The Neumann gap of a polyomino of 26 squares

· · · · A · · ·
· · · · B C · ·
· · D E F G H I
· · J K L M · ·
· · N O P Q · ·
R S T U V W · ·
· · X Y · Z · ·

With ∂ψ/∂n = 0 on the boundary of these 26 unit squares, the continuum −∇² has λ₁ = 0. Bound λ₂. How good are the upper bounds from its area and moments?

Bounds are rounded outwards (lower ones down, upper ones up). Widths and ratios come from the printed bounds.

Let m be the mean of ψ on a square. Over adjacent pairs, Σ(m − m′)² ≤ ∫|∇ψ|², and the variance within the squares is at most ∫|∇ψ|²/π². Adding the variances between and within them gives 1/λ₂ ≤ 1/a + 1/π², where a is the gap of the squares' graph Laplacian.

Dropping CG, DJ, FL, GM, NO, OP, PQ, TU, UV, VW and XY leaves a tree. Join every pair of squares by its path. By Cauchy–Schwarz, 26/a is at most the largest total length of the paths through one link.

link | smaller side | sizes | each side's summed distances to it | total length
EK | ABCDEFGHI | 9, 17 | 19, 45 | 9×17 + 17×19 + 9×45 = 881
EF | ABCFGHI | 7, 19 | 11, 63 | 7×19 + 19×11 + 7×63 = 783
KL | LMPQVWZ | 7, 19 | 13, 53 | 7×19 + 19×13 + 7×53 = 751
JK | JNRSTX | 6, 20 | 13, 54 | 6×20 + 20×13 + 6×54 = 704
JN | NRSTX | 5, 21 | 8, 74 | 5×21 + 21×8 + 5×74 = 643
NT | RSTX | 4, 22 | 4, 95 | 4×22 + 22×4 + 4×95 = 556
LM | MQWZ | 4, 22 | 6, 75 | 4×22 + 22×6 + 4×75 = 520
MQ | QWZ | 3, 23 | 3, 97 | 3×23 + 23×3 + 3×97 = 429
FG | GHI | 3, 23 | 3, 87 | 3×23 + 23×3 + 3×87 = 399
BF | ABC | 3, 23 | 2, 88 | 3×23 + 23×2 + 3×88 = 379
KO | OUY | 3, 23 | 3, 67 | 3×23 + 23×3 + 3×67 = 339
QW | WZ | 2, 24 | 1, 120 | 2×24 + 24×1 + 2×120 = 312
ST | RS | 2, 24 | 1, 118 | 2×24 + 24×1 + 2×118 = 308
GH | HI | 2, 24 | 1, 110 | 2×24 + 24×1 + 2×110 = 292
OU | UY | 2, 24 | 1, 90 | 2×24 + 24×1 + 2×90 = 252
LP | PV | 2, 24 | 1, 82 | 2×24 + 24×1 + 2×82 = 236
WZ | Z | 1, 25 | 0, 144 | 25 + 144 = 169
RS | R | 1, 25 | 0, 142 | 25 + 142 = 167
HI | I | 1, 25 | 0, 134 | 25 + 134 = 159
TX | X | 1, 25 | 0, 120 | 25 + 120 = 145
UY | Y | 1, 25 | 0, 114 | 25 + 114 = 139
AB | A | 1, 25 | 0, 112 | 25 + 112 = 137
BC | C | 1, 25 | 0, 112 | 25 + 112 = 137
PV | V | 1, 25 | 0, 106 | 25 + 106 = 131
DE | D | 1, 25 | 0, 80 | 25 + 80 = 105

So a ≥ 26/881 and λ₂ ≥ 0.0294. The full Laplacian has the diagonal (1, 3, 2, 2, 3, 4, 4, 2, 1, 3, 4, 4, 3, 3, 4, 4, 3, 1, 2, 4, 4, 3, 3, 2, 2, 1). With 0.16 taken off it, the pivots are 0.840, 1.65, 1.23, 1.84, 2.30, 2.50, 2.14, 1.37, 0.112, 2.11, 2.37, 1.77, −2.28, 2.47, 3.38, 3.96, 3.04, 0.840, 0.650, 1.83, 2.83, 2.21, 2.06, 1.14, 0.035, 0.210. Only M's is negative, so a > 0.16 and λ₂ ≥ 0.157. From above, try a bilinear ψ with these corner values:

  ·   ·   ·   · −17 −18   ·   ·   ·
  ·   ·   ·   · −16 −16 −15   ·   ·
  ·   ·  −1  −2  −9 −13 −16 −20 −22
  ·   ·   1  −1  −4  −8 −13 −20 −22
  ·   ·   5   4   1  −2  −4   ·   ·
 23  21  14   9   6   3   1   ·   ·
 23  21  16  13  10   5   4   ·   ·
  ·   ·  15  14  13   5   5   ·   ·

Summed from A to Z, ∫|∇ψ|² = (16 + 190 + 28 + 28 + 220 + 246 + 196 + 204 + 24 + 136 + 204 + 256 + 420 + 364 + 204 + 204 + 174 + 24 + 226 + 154 + 150 + 154 + 52 + 28 + 52 + 4)/6 = 1979/3, ∫ψ² = (10108 + 6652 + 8110 + 34 + 682 + 2724 + 5722 + 10812 + 15888 + 250 + 102 + 508 + 1848 + 2482 + 1002 + 246 + 96 + 17436 + 11776 + 6160 + 3324 + 1372 + 406 + 7582 + 5650 + 814)/36 = 60893/18 and ∫ψ = 1. Without its mean, ψ gives λ₂ ≤ 0.195. On triangles of diameter h, Crouzeix–Raviart elements with Liu's correction, and conforming linear ones, give these lower and upper bounds:

h | edges | lower | upper | width/upper | time
1 | 172 | 0.168 | 0.195 | 14% | 10 ms
1/2 | 656 | 0.1763 | 0.1864 | 5.4% | 30 ms
1/4 | 2560 | 0.1792 | 0.1832 | 2.2% | 60 ms
1/8 | 10112 | 0.1804 | 0.1820 | 0.88% | 0.5 s (also bounding λ₃ to λ₆)

From the picture's lower left corner, the centroid is (53/13, 79/26), the variances of x and y are 1297/507 and 5821/2028, and their covariance is 337/338. So 3x + 4y, less its mean, gives λ₂ ≤ 0.270, which is 1.5 times the table's 0.1820. The disc of equal area (Szegő–Weinberger) gives 1.8412²π/26 ≤ 0.410, or 2.3 times.